The spin of six strongly repelling electrons on a seven-site cluster with 14 bonds

The seven sites have one orbital each, and the 14 bonds are 1–2–3–4–5–6, 1–4, 1–6, 1–7, 2–5, 2–7, 3–6, 3–7, 4–6 and 5–7. The Hamiltonian is H = −t Σ hᵢⱼ + U Σ nᵢ↑nᵢ↓, where hᵢⱼ = Σσ (c†ᵢσ cⱼσ + h.c.) hops along a bond. Here t = 1, so energies are in units of t.

This finite Hubbard model holds six electrons, and E(S) is its lowest energy with total spin S. Which spin does the ground state have at large U, and from which U on can that be proved?

Each U that suffices for the proof is rounded up, as are bounds marked ≤. Ratios come from the printed numbers.

The one-electron levels are −4, −1, 0 (twice), 1 (twice) and 3. The fully polarized state fills the lowest six, for an energy of −3.0000 at any U. There is one hole, and the product of the matrix elements −t is negative around the loop through sites 1, 2 and 7, so Nagaoka's sign condition fails. Let T be the hopping, P project on states with no doubly occupied site, and Q = 1 − P. At U = ∞ only PTP is left.

S | multiplets in P | in Q | lowest of T | lowest of PTP
0 | 35 | 455 | −10.0000 | −3.0000
1 | 63 | 525 | −10.0000 | −3.3723
2 | 35 | 105 | −8.0000 | −3.2217
3 | 7 | 0 | −3.0000 | −3.0000

The triplet wins at U = ∞, and since that state feels no repulsion, its energy E* ≈ −3.3723 is an upper bound at every U. For another spin, let γ be the height of PTP above E*, and κ the depth of T below E*, so that Q(H − E*)Q ≥ U − κ. With B = QTP, the Schur complement shows that this spin lies above E* once U > κ + ‖B(PTP − E*)⁻¹B†‖, and more crudely once U > κ + ‖B‖²/γ. For S = 2 the crude value is about 4.6277 + 16.92/0.1506. Keeping all of QHQ gives the exact U at which the spin passes E*. Each value is rounded up and verified (0.1 s in all), and covers every larger U. S = 3 has no states in Q, and stays above E*.

S | κ | γ | ‖B‖² | U that suffices: crude | with the resolvent | with all of QHQ
0 | 6.6277 | 0.3723 | 28.94 | 84.4 | 65.3 | 57.4
2 | 4.6277 | 0.1506 | 16.92 | 117 | 93.1 | 87.6

So the ground state is a triplet for every U ≥ 87.6. The crude test asks for 1.34 times that, and the resolvent for 1.06 times. The triplet's own energy is lower at finite U, and an upper bound found at one U holds for all smaller U. Using it in place of E* extends the proof a step at a time.

from U | E(1) ≤ | first other spin to reach it | proved down to U
87.6 | −3.6440 | 0 | 32.6
32.6 | −4.0884 | 0 | 18.7
18.7 | −4.5839 | 0 | 12.3
12.3 | −5.1333 | 0 | 8.52
8.52 | −5.7468 | 0 | 6.07
6.07 | −6.3927 | 0 | 4.38
4.38 | −7.0337 | 0 | 3.19
3.19 | −7.6225 | 0 | 2.34

Together these prove S = 1 for all U ≥ 2.34, where we stop. Uncertified values of E(S) − E*, for the spins that depend on U, are:

U | S = 0 | S = 1 | S = 2
2 | −4.514 | −4.985 | −3.351
5 | −2.752 | −3.403 | −2.069
10 | −1.501 | −2.093 | −1.106
20 | −0.647 | −1.139 | −0.499
50 | −0.053 | −0.472 | −0.112
100 | 0.157 | −0.238 | 0.019
200 | 0.264 | −0.120 | 0.085

Other electron numbers N < 7 go the same way.

N | E* | other S | κ | γ | ‖B‖² | U with the resolvent | with all of QHQ
2 | −6.7677 (S = 0) | 1 | −1.7677 | 1.7677 | 0.00 | 0 | 0
3 | −6.6339 (S = 1/2) | 3/2 | −1.6339 | 1.6339 | 0.00 | 0 | 0
4 | −5.9788 (S = 1) | 0 | 4.0212 | 0.1875 | 23.35 | 102 | 93.4
4 | the same | 2 | −0.9788 | 0.9788 | 0.00 | 0 | 0
5 | −4.9890 (S = 1/2) | 3/2 | 4.0110 | 0.5008 | 20.00 | 35.1 | 30.3
5 | the same | 5/2 | −0.9890 | 0.9890 | 0.00 | 0 | 0